A one-dimensional cluster A₆B with contact forces

The real line holds six bosons A of mass 3 and one particle B of mass 1. H = Σpᵢ²/2mᵢ + Σgᵢⱼδ(xᵢ − xⱼ) over 21 pairs (ħ = 1), where g(AA) = −1 and g(AB) = −1. Is A₆B stable, and where is the bottom E of its spectrum?

Decimal bounds, including those on the margin of stability, are rounded outwards (lower ones down, upper ones up). Percentages come from the printed bounds.

A pair of reduced mass μ has the cusp exp(−κ|x|), with κ = −μg: κ(AA) = 1 × 3/2 = 3/2 and κ(AB) = 1 × 3/4 = 3/4. So A₂ is bound at −½ × 3/2 × 1 = −3/4 and AB is bound at −½ × 3/4 × 1 = −3/8.

Hall–Post: the internal kinetic energy is the sum of the pairs' relative ones with weights (mᵢ + mⱼ)/19, and each weight divides that pair's energy. That gives E ≥ −15 × (3/4)/(6/19) − 6 × (3/8)/(4/19) = −741/16 = −46.3125.

Barta: E is at least the least Hψ/ψ of any positive ψ. The product ψ of the 21 cusps cancels every δ, and decays in each gap at the rate a = Σκ of the pairs spanning it. With vᵢ = −∂ᵢ ln ψ/mᵢ, the four orderings up to reflection have
ordering | a | v | Hψ/ψ = −Σ½mv² | probability
AAAAAAB | 33/4, 27/2, 63/4, 15, 45/4, 9/2 | −11/4, −7/4, −3/4, 1/4, 5/4, 9/4, 9/2 | −363/32 − 147/32 − 27/32 − 3/32 − 75/32 − 243/32 − 81/8 = −591/16 | 231/512
AAAAABA | 33/4, 27/2, 63/4, 15, 45/4, 33/4 | −11/4, −7/4, −3/4, 1/4, 5/4, 3, 11/4 | −363/32 − 147/32 − 27/32 − 3/32 − 75/32 − 9/2 − 363/32 = −561/16 | 63/256
AAAABAA | 33/4, 27/2, 63/4, 15, 27/2, 33/4 | −11/4, −7/4, −3/4, 1/4, 3/2, 7/4, 11/4 | −363/32 − 147/32 − 27/32 − 3/32 − 9/8 − 147/32 − 363/32 = −543/16 | 105/512
AAABAAA | 33/4, 27/2, 63/4, 63/4, 27/2, 33/4 | −11/4, −7/4, −3/4, 0, 3/4, 7/4, 11/4 | −363/32 − 147/32 − 27/32 − 27/32 − 147/32 − 363/32 = −537/16 | 25/256
The least value, in AAAAAAB, proves E ≥ −591/16 = −36.9375. The probabilities go as 1/Πa, halved for AAABAAA with no separate mirror image, and averaging gives E ≤ −1137/32 ≤ −35.5312.

The v need not be a gradient. Squaring ∂ᵢ + mᵢvᵢ proves E ≥ −max Σ½mv² whenever the separation speeds of two neighbours, before and after their exchange, add up to at least −2g: 2 for AA and 2 for AB. The optimum rounds to this, with v reversed and negated in mirror images.
ordering | v | Σ½mv²
AAAAAAB | −2.73, −1.73, −0.73, 0.27, 1.27, 2.27, 4.21 | 35.58815
AAAAABA | −2.76, −1.76, −0.76, 0.24, 1.24, 2.8, 2.86 | 35.5214
AAAABAA | −2.79, −1.79, −0.79, 0.21, 1.4, 1.84, 2.84 | 35.6414
AAABAAA | −2.81, −1.81, −0.81, 0, 0.81, 1.81, 2.81 | 35.4849
In AAAAAAB, for instance, AA has 2 × 1 = 2 and AB has 1.94 + 0.06 = 2 with AAAAABA. Hence E ≥ −35.6414.

For an upper bound, let the rate in a gap depend freely on the two groups that it separates: a = 8.3 for A–A₅B, 4.2 for B–A₆, 13.6 for A₂–A₄B, 11.1 for AB–A₅, 15.8 for A₃–A₃B and 15 for A₂B–A₄.
ordering | probability | v | Σ½mv² | contacts Σga
AAAAAAB | 0.4728 | −83/30, −53/30, −11/15, 4/15, 1.3, 2.3, 4.2 | 36.37 | −8.3 − 13.6 − 15.8 − 15 − 11.1 − 4.2 = −68
AAAAABA | 0.2392 | −83/30, −53/30, −11/15, 4/15, 1.3, 2.8, 83/30 | 35.01 | −8.3 − 13.6 − 15.8 − 15 − 11.1 − 8.3 = −72.1
AAAABAA | 0.1953 | −83/30, −53/30, −11/15, 4/15, 1.4, 53/30, 83/30 | 34.22 | −8.3 − 13.6 − 15.8 − 15 − 13.6 − 8.3 = −74.6
AAABAAA | 0.0927 | −83/30, −53/30, −11/15, 0, 11/15, 53/30, 83/30 | 33.94 | −8.3 − 13.6 − 15.8 − 15.8 − 13.6 − 8.3 = −75.4
The unrounded entries give E ≤ −35.5567, and sums of 3, 8 and 24 such functions, which lack in–out correlation between identical particles, give −35.5584, −35.5589 and −35.5596 (0.61 s).

Against E ≤ −35.5596, relative gaps are 30% for Hall–Post, 3.9% for Barta and 0.038% for the unrounded v, whose bound is −35.5732 (20 ms). Uncertified, the optimum's multipliers (and the trial state) give probability 0.482 (0.472) to AAAAAAB, 0.236 (0.239) to AAAAABA and 0.191 (0.196) to AAAABAA, the trial state's three likeliest orderings, while ⟨δ⟩ is 3.72 (3.72) for AA and 2.56 (2.54) for AB.

The same bound on the fragments gives thresholds of −105/4 for B + A₆, at least −21.5918 for A + A₅B, −123/8 for AB + A₅, at least −12.5813 for A₂ + A₄B, at least −9.4728 for A₂B + A₄ and at least −8.5416 for A₃ + A₃B. So A₆B is stable, by at least 9.3096 and at most 9.3232, against B + A₆.